The hyperfine ground state of a quantum dot with 90 nuclei

A spin 1/2, S₁, has H = Σ A S₁·I (model values, MHz) with 4 × ²⁷Al (I = 5/2, A = 10), 12 × ¹¹⁵In (I = 9/2, A = 8), 12 × ¹¹⁵In (I = 9/2, A = 4), 12 × ⁷⁵As (I = 3/2, A = 2) and 50 × ¹¹⁵In (I = 9/2, A = 1). Bound the lowest energy E₀.

Bounds are rounded outwards (lower ones down, upper ones up), term by term in the sums for δ and for the coupled state. Errors come from the printed bounds.

E₀ is at least the sum of the minima of H's parts, and for spins a ≤ b a dot product lies between −a(b+1) and ab. Nucleus by nucleus, E₀ ≥ −4×10×(1/2)×(5/2 + 1) − 12×8×(1/2)×(9/2 + 1) − 12×4×(1/2)×(9/2 + 1) − 12×2×(1/2)×(3/2 + 1) − 50×1×(1/2)×(9/2 + 1) = −633.5.

Call the groups' total spins S₂ to S₆. A star of bonds has no sign problem, so by Perron–Frobenius the ground state has each at its largest size, K = 4×5/2 = 10 for S₂, 12×9/2 = 54 for S₃, 12×9/2 = 54 for S₄, 12×3/2 = 18 for S₅ and 50×9/2 = 225 for S₆. Lieb–Mattis gives its total spin, S = |10 + 54 + 54 + 18 + 225 − 1/2| = 721/2. The collinear state gives E₀ ≤ −(1/2)×(10×10 + 8×54 + 4×54 + 2×18 + 1×225) = −504.5, and group by group E₀ ≥ −10×(1/2)×(10 + 1) − 8×(1/2)×(54 + 1) − 4×(1/2)×(54 + 1) − 2×(1/2)×(18 + 1) − 1×(1/2)×(225 + 1) = −517.

Slice the couplings into nested layers, each with one coupling to a sum of spins S(…):
  2 S₁·S₂ ≥ −2×(1/2)×(10 + 1) = −11
  4 S₁·S(2,3) ≥ −4×(1/2)×(64 + 1) = −130
  2 S₁·S(2,3,4) ≥ −2×(1/2)×(118 + 1) = −119
  S₁·S(2,3,4,5) ≥ −1×(1/2)×(136 + 1) = −68.5
  S₁·S(2…6) ≥ −1×(1/2)×(361 + 1) = −181
So E₀ ≥ −509.5.

For spin 1/2 and A > 0 the ground state has every group up and the central spin down, mixed with single flip-flops. Its energy is −ΣAK/2 − δ, where the secular equation reads δ = Σ A²K/(2ΣAK + 2δ − A). Here 2ΣAK = 2018 and A²K = 10²×10 = 1000, 8²×54 = 3456, 4²×54 = 864, 2²×18 = 72, 1²×225 = 225. The right side falls with δ, so upper and lower bounds alternate, starting from half the largest A:
  δ ≤ 5 gives δ ≥ 1000/2018 + 3456/2020 + 864/2024 + 72/2026 + 225/2027 ≥ 0.495 + 1.71 + 0.426 + 0.035 + 0.111 = 2.777
  δ ≥ 2.777 gives δ ≤ 1000/2013.554 + 3456/2015.554 + 864/2019.554 + 72/2021.554 + 225/2022.554 ≤ 0.497 + 1.715 + 0.428 + 0.036 + 0.112 = 2.788
So E₀ ≥ −(2018/4 + 2.788) = −507.288, and E₀ ≤ −507.277.

From above, couple spins of sizes a and b to c (a ⊗ b → c), step by step. In a coupled state Sᵢ acts as gᵢS(X) (projection theorem), with g = 1 at first. Joining X to Y adds the energy G times the product S(X)·S(Y), where G = Σ A gᵢgⱼ over the bonds between them:
  Align S(2,3,4) to 118: g = 5/59 for spin 10 and 27/59 for spin 54.
  Align S(5,6) to 243: g = 2/27 for spin 18 and 25/27 for spin 225.
  S₁ with S(2,3,4), 1/2 ⊗ 118 → 235/2: product (13923.75 − 0.75 − 14042)/2 = −59.5, G = 10×(5/59) + 8×(27/59) + 4×(27/59) = 374/59, energy −22253/59; g scales by (0.75 − 59.5)/13923.75 = −1/237 and 238/237.
  S(1,2,3,4) with S(5,6), 235/2 ⊗ 243 → 721/2: product (130320.75 − 13923.75 − 59292)/2 = 28552.5, G = 2×(−1/237)×(2/27) + 1×(−1/237)×(25/27) = −29/6399, energy < −129.398.
So E₀ ≤ −22253/59 − 129.398 < −506.56, with S = 721/2.

Diagonalizing 6 states certifies −507.2860 ≤ E₀ ≤ −507.2859 MHz. Measured from the upper end, and relative to the 2.7859 that it gains below the collinear state, the errors are 4530% for nuclei, 349% for groups, 79% for layers, 0.075% for δ's lower bound on E₀ and 26% for the coupled state. At total Sᶻ = 721/2, ⟨Sᶻ⟩ ≈ −0.497 for S₁, 10.000 for S₂, 53.998 for S₃, 54.000 for S₄, 18.000 for S₅ and 225.000 for S₆, which add up to it apart from rounding.